Ising network of seven spins with a mode that stretches one bond and shortens another

With Pauli matrices X, Y, Z, and no cut-off on the quanta, whose energy is the unit,
H = h + a†a + gV(a + a†), g = 0.5,
h = 0.25(X₁ + X₂ + X₃ + X₄ + X₅ + X₆ + X₇) − 0.25(Z₁Z₂ + Z₂Z₃ + Z₂Z₅ + Z₂Z₆ + Z₂Z₇ + Z₃Z₄ + Z₄Z₅ + Z₆Z₇),
V = −Z₂Z₃ + Z₄Z₅.
Enclose the lowest energy E.

Bounds are rounded outwards (lower ones down, upper ones up). Gaps come from the printed numbers.

h has the lowest level −2.462. With |A|² = A†A, dropping |a + gV|² leaves h − 0.25V² ≥ −2.832, where
V² = 2 − 2Z₂Z₃Z₄Z₅.
The bound ignores the commutators
C = [h, V] = 0.5i(Y₂Z₃ + Z₂Y₃ − Y₄Z₅ − Z₄Y₅),
D = [V, C] = −X₂ − X₃ − X₄ − X₅,
C†C = 1 + 0.5(X₂X₃ + X₄X₅) − 0.5(Y₂Z₃Y₄Z₅ + Y₂Z₃Z₄Y₅ + Z₂Y₃Y₄Z₅ + Z₂Y₃Z₄Y₅).

Eigenstates have ⟨[H, Va]⟩ = ⟨(C − V)a − gV²⟩ = 0. Adding cg times this and its adjoint turns the square into |a + g(1 − c)V − gcC|², and leaves h − g²[(1 + c²)V² − c(1 − c)D + c²C†C]. Its lowest level, a lower bound on E for any c, is at least −2.775 at c = 0.1, −2.759 at 0.15, −2.751 at 0.2, −2.751 at 0.25 and −2.760 at 0.3 (near the best of eleven values tried, 40 ms in all). For c = 0.2 the operator is
h − 0.26V² + 0.04D − 0.01C†C = −0.53 + 0.25(X₁ + X₆ + X₇) + 0.21(X₂ + X₃ + X₄ + X₅) − 0.25(Z₁Z₂ + Z₂Z₃ + Z₂Z₅ + Z₂Z₆ + Z₂Z₇ + Z₃Z₄ + Z₄Z₅ + Z₆Z₇) − 0.005(X₂X₃ + X₄X₅) + 0.005(Y₂Z₃Y₄Z₅ + Y₂Z₃Z₄Y₅ + Z₂Y₃Y₄Z₅ + Z₂Y₃Z₄Y₅) + 0.52Z₂Z₃Z₄Z₅.

The adiabatic bound works with the coordinate q = (a + a†)/2 instead. The zero-point energy of an oscillator of frequency κ gives a†a ≥ (1 − κ²)q² − (1 − κ)/2, and what is left can be minimized at each q. The lowest level of h + qV is concave in q, so it lies above its chords, and its slope is at most 2 in size. At q = −1.2, −1, …, 1.2 it is at least −3.785, −3.418, −3.069, −2.763, −2.558, −2.474, −2.463, −2.503, −2.614, −2.822, −3.111, −3.447, −3.806. With κ = 0.3 the worst piece is −1.767 − 1.68q + 0.91q² − 0.35, at q ≈ 0.923, so E ≥ −2.893. A finer and wider grid gives −2.889 at κ = 0.3, and a coherent state at q = 0.8 gives E ≤ −2.470.

Ritz gives −2.570 with 1 quantum, −2.621 with 2, −2.6486 with 4 and −2.6505249 with 8. From below, E ≥ x if every 128×128 pivot Fₙ = h + n − x − (n + 1)g²VFₙ₊₁⁻¹V is positive, where a completed square shows Fₙ ≥ n/2 for large n. With that and Ritz at 17 quanta, E is in [−2.6505258, −2.6505257] (0.2 s). Relative to the shift from h's level (≈ 0.189) the gaps are 96% (square), 53% (commutator) and 126% (adiabatic).

uncertified means | h | V² | D | C†C
lowest level at c = 0 | −2.25 | 2.34 | 2.97 | 1.18
at c = 0.2 | −2.23 | 2.38 | 2.84 | 1.11
Ritz state, with ⟨a†a⟩ ≈ 0.30 | −2.17 | 2.17 | 2.31 | 1.53

As g varies, with the lower bounds on the left:
g | square | commutator (c) | adiabatic (κ) | E | coherent state
0.125 | −2.475 | −2.471 (0.25) | −2.484 (0.96) | [−2.468, −2.467] | −2.462
0.25 | −2.518 | −2.501 (0.25) | −2.540 (0.85) | [−2.487, −2.486] | −2.462
0.375 | −2.619 | −2.574 (0.25) | −2.641 (0.65) | [−2.532, −2.531] | −2.463
0.5 | −2.832 | −2.751 (0.2) | −2.889 (0.3) | [−2.651, −2.650] | −2.470
0.75 | −3.785 | −3.695 (0.15) | −4.041 (0.1) | [−3.586, −3.585] | −3.568
1 | −5.404 | −5.344 (0.1) | −5.763 (0.05) | [−5.282, −5.281] | −5.277